Weighted Anderson clusters for a spin-(½, ½, 1, 1) Heisenberg strip with four sites, one pentagon and one pendant spin per cell

Each cell n ∈ ℤ has spins aₙ, bₙ, cₙ and dₙ of lengths ½, ½, 1 and 1 (ħ = 1), and

H = Σₙ [aₙ·bₙ + aₙ·aₙ₊₁ + bₙ·cₙ + bₙ·dₙ + dₙ·bₙ₊₁].

Bound the ground-state energy per cell, e, by sharing each coupling among its copies in a finite cluster, equally and then optimally.

Gaps come from the printed, rounded bounds.

If the translates of K add up to H, then e is at least K's lowest level. All bounds are verified and rounded outwards. On the consecutive sites d₁, a₂, b₂, c₂, d₂, a₃ (written d₁…a₃), equal shares give

K = a₂·b₂ + a₂·a₃ + b₂·c₂ + b₂·d₂ + d₁·b₂.

The sectors of K begin at −1.855 for total spin ½ (13 multiplets), −2.342 for 3/2 (17), −2.8342 for 5/2 (12), −2.012 for 7/2 (5) and 2 for 9/2 (1). The lowest is a root of λ³ + 3λ² − 2λ − 7. So e ≥ −2.835.

On d₁…b₃, equal shares give

K = (1/2) (a₂·b₂ + a₃·b₃ + d₁·b₂ + d₂·b₃) + a₂·a₃ + b₂·c₂ + b₂·d₂.

The lowest sectors of K begin at −2.476 for total spin 0 (13 multiplets), −2.647 for 1 (30), −2.9092 for 2 (29) and −2.389 for 3 (17). So e ≥ −2.910.

The lowest multiplet has ⟨a₂·b₂⟩ = −0.03 and ⟨a₃·b₃⟩ = −0.08; ⟨d₁·b₂⟩ = −0.50 and ⟨d₂·b₃⟩ = −0.93. To first order, moving part of a positive coupling to a copy with a higher mean raises the level. Optimizing and rounding gives

K = 0.6 a₂·b₂ + 0.4 a₃·b₃ + a₂·a₃ + b₂·c₂ + b₂·d₂ + 0.9 d₁·b₂ + 0.1 d₂·b₃.

The lowest sectors of K begin at −1.914 for total spin 0, −2.328 for 1, −2.783 for 2 and −2.733 for 3. So e ≥ −2.783. This cluster's −2.778 in the table below uses the shares before rounding.

Matrix-product states of bond dimension χ give e ≤ −2.279 (χ = 2), −2.443 (χ = 4), −2.454 (χ = 8), −2.460 (χ = 16) and −2.461 (χ = 32 to 48). For 9 of the 17 clusters tried, picked by their results, the table has the lower bound with equal shares, that level's total spin, and the bound with optimized shares. A gap is the distance to −2.461 as a fraction of |e| ≈ 2.461.

cluster | spins | states | equal shares | total spin | gap | optimized | gap | time
d₁…a₃ | 6 | 216 | −2.835 | 5/2 | 15% | −2.835 | 15% | 0.01 s
d₁…b₃ | 7 | 432 | −2.910 | 2 | 18% | −2.778 | 13% | 0.06 s
a₁…d₂ | 8 | 1296 | −2.875 | 3 | 17% | −2.778 | 13% | 0.1 s
a₁…a₃ | 9 | 2592 | −2.683 | 7/2 | 9.0% | −2.583 | 5.0% | 0.1 s
b₁…b₃ | 9 | 2592 | −2.970 | 5/2 | 21% | −2.777 | 13% | 0.2 s
c₁…c₃ | 9 | 3888 | −2.875 | degenerate | 17% | −2.778 | 13% | 0.3 s
d₁…d₃ | 9 | 3888 | −2.767 | 4 | 12% | −2.764 | 12% | 0.2 s
d₁…a₄ | 10 | 7776 | −2.576 | 9/2 | 4.7% | −2.547 | 3.5% | 0.4 s
d₁…b₄ | 11 | 15552 | −2.679 | 4 | 8.9% | −2.545 | 3.4% | 1 s

So −2.545 ≤ e ≤ −2.461. The lower bound comes from the row d₁…b₄, by a separate certificate that is not printed. The cluster c₁…c₃, which cuts a₁·a₂, b₁·c₁, b₁·d₁ on the left and a₃·a₄, b₃·d₃ on the right, leaves an optimized gap of 0.317, which is 2.6 times the 0.122 of a₁…a₃, which cuts a₀·a₁, d₀·b₁ on the left and a₃·b₃, a₃·a₄, d₂·b₃ on the right. On a₁…a₃ optimizing gains 0.100. With the rest kept equal, reweighting aₙ·bₙ alone recovers 30% of the unrounded gain; aₙ·aₙ₊₁ alone, 12%; bₙ·cₙ alone, 19%; bₙ·dₙ alone, 2% (separate gains need not add up).

On d₁…b₄, the rounded shares below, listed from left to right, prove e ≥ −2.546. This cluster's −2.545 in the table above uses the shares before rounding. At the optimum, some state of the lowest level gives all copies of a term one mean. The means are uncertified.

term | copies' means at equal shares | new shares | common mean at the optimum | trial state
aₙ·bₙ | −0.19, 0.02, −0.30 | 0.32, 0.65, 0.03 | −0.124 | −0.100
aₙ·aₙ₊₁ | −0.52, −0.46 | 0.54, 0.46 | −0.474 | −0.421
bₙ·cₙ | −0.71, −0.73 | 0.37, 0.63 | −0.676 | −0.685
bₙ·dₙ | −0.67, −0.66 | 0.42, 0.58 | −0.637 | −0.627
dₙ·bₙ₊₁ | −0.57, −0.52, −0.85 | 0.33, 0.64, 0.03 | −0.633 | −0.627

With coupling J on dₙ·bₙ₊₁, the cluster d₁…b₃ has these rounded best shares. The upper bounds use χ ≤ 16.

J | equal-share bound | shares of aₙ·bₙ | dₙ·bₙ₊₁ | e ≥ | e ≤
0.25 | −2.421 | 0.7, 0.3 | 0.2, 0.05 | −2.386 | −2.091
0.5 | −2.572 | 0.65, 0.35 | 0.45, 0.05 | −2.495 | −2.188
1.5 | −3.283 | 0.6, 0.4 | 1.4, 0.1 | −3.134 | −2.805
2 | −3.682 | 0.75, 0.25 | 1.75, 0.25 | −3.542 | −3.198